Frustrating spins 1/2 on a 12-site fragment of the kagome lattice

All 12 sites have spin s = 1/2. H = Σ J Sᵢ·Sⱼ over 16 bonds:
J = 1 on 1–3, 2–3, 3–7, 4–8, 5–6, 6–7, 6–10, 7–11, 8–9, 8–11, 11–12
J = x on 1–2, 3–6, 4–9, 5–10, 7–8
As x rises from 0, bound the first point x* at which the ground state's total spin changes.

Bounds are rounded outwards (lower ones down, upper ones up), and the intercepts and slopes of the states' lines are rounded up. Percentages come from the printed bounds.

Write H = A + xB. For x ≤ 0, Lieb–Mattis applies to the sublattices {1,2,5,7,8,10,12} and {3,4,6,9,11}, of spins 7×1/2 = 7/2 and 5×1/2 = 5/2, so S = 1. Let E be the lowest energy with S = 1, and F that of the other 6 sectors. Certified diagonalization (<0.1 s) gives, at x = 0:
S | multiplets | energy ≥ | slope ⟨B⟩ ≤
0 | 132 | −4.372 | 0.945
1 | 297 | −4.503 | 1.024
2 | 275 | −4.425 | 0.898
3 | 154 | −3.504 | 0.983
4 | 54 | −1.815 | 1.138
The 2 sectors left out have energy ≥ 0.208.

Split B into solvable pieces:
  S₁·S₂ ≥ −(1/2)×(1/2 + 1) = −0.75; likewise S₅·S₁₀
  S₃·S₆ ≥ −(1/2)×(1/2 + 1) = −0.75
  S₄·S₉ ≥ −(1/2)×(1/2 + 1) = −0.75
  S₇·S₈ ≥ −(1/2)×(1/2 + 1) = −0.75
So B ≥ −2×0.75 − 0.75 − 0.75 − 0.75 = −3.75. By Weyl, F ≥ −4.425 − 3.75x while E's state at x = 0 gives E ≤ −4.502 + 1.024x, so x* ≥ 0.077/4.774 ≥ 0.0161.

E and F are concave, so they lie above their chords and below their states' lines ⟨A⟩ + x⟨B⟩. The spin holds while one of E's lines is under F's chords, and has changed once one of F's lines is under E's chords. A coarse scan first finds the spin changed at x = 1, so start there.
x = 1: E ≥ −4.182 with line −2.285 − 1.895x, and F ≥ −4.501 (S = 0) with line −0.749 − 3.749x.
  −4.502 + 1.024x minus F's chord is −0.077 at 0 and 1.023 at 1, so x* ≥ 1×0.077/1.1 ≥ 0.070.
  −0.749 − 3.749x minus E's chord is 3.754 at 0 and −0.316 at 1, so x* ≤ 1×3.754/4.07 ≤ 0.93.
x = 0.5: E ≥ −4.016 with line −4.473 + 0.916x, and F ≥ −4.014 (S = 2) with line −4.381 + 0.738x.
  [0, 0.5] is safe: at worst, at 0.5, −4.015 < −4.014.
  −4.473 + 0.916x minus F's chord is −0.001 at 0.5 and 0.944 at 1, so x* ≥ 0.5 + 0.5×0.001/0.945 ≥ 0.50.
  −0.749 − 3.749x minus E's chord is 1.3925 at 0.5 and −0.316 at 1, so x* ≤ 0.5 + 0.5×1.3925/1.7085 ≤ 0.91.
x = 0.7: E ≥ −3.901 with line −3.72 − 0.255x, and F ≥ −3.895 (S = 0) with line −3.722 − 0.246x.
  −0.749 − 3.749x minus E's chord is 0.5277 at 0.7 and −0.316 at 1, so x* ≤ 0.7 + 0.3×0.5277/0.8437 ≤ 0.89.
x = 0.6: E ≥ −3.926 with line −4.454 + 0.883x, and F ≥ −3.942 (S = 2) with line −4.358 + 0.696x.
  −4.473 + 0.916x minus F's chord is −0.001 at 0.5 and 0.0186 at 0.6, so x* ≥ 0.5 + 0.1×0.001/0.0196 ≥ 0.505.
  −4.381 + 0.738x minus E's chord is 0.004 at 0.5 and −0.0122 at 0.6, so x* ≤ 0.5 + 0.1×0.004/0.0162 ≤ 0.525.
x = 0.51: E ≥ −4.0059 with line −4.4714 + 0.9129x, and F ≥ −4.006 (S = 2) with line −4.3797 + 0.7331x.
  −4.473 + 0.916x minus F's chord is −0.001 at 0.5 and 0.00016 at 0.51, so x* ≥ 0.5 + 0.01×0.001/0.00116 ≥ 0.5086.
  −4.3797 + 0.7331x minus E's chord is 0.000081 at 0.51 and −0.01384 at 0.6, so x* ≤ 0.51 + 0.09×0.000081/0.013921 ≤ 0.5106.
x = 0.509: E ≥ −4.0069 with line −4.4716 + 0.9132x, and F ≥ −4.0067 (S = 2) with line −4.3799 + 0.7335x.
  [0.5, 0.509] is safe: at worst, at 0.509, −4.00678 < −4.00670.
  −4.4716 + 0.9132x minus F's chord is −0.0000812 at 0.509 and 0.000132 at 0.51, so x* ≥ 0.509 + 0.001×0.0000812/0.0002132 ≥ 0.5093.

So 0.5093 ≤ x* ≤ 0.5106. The width is 0.26% of the lower end, and Weyl's bound reached 3.2% of that end. To first order in x, S = 2 would cross at (−4.425 + 4.503)/(1.024 − 0.898) ≈ 0.619. Classical spins start to cant near 0.500. Further diagonalization finds a ground state with S = 2 at x = 0.512; S = 0 at x = 1, 1.5, 2, 3, 5 and 10.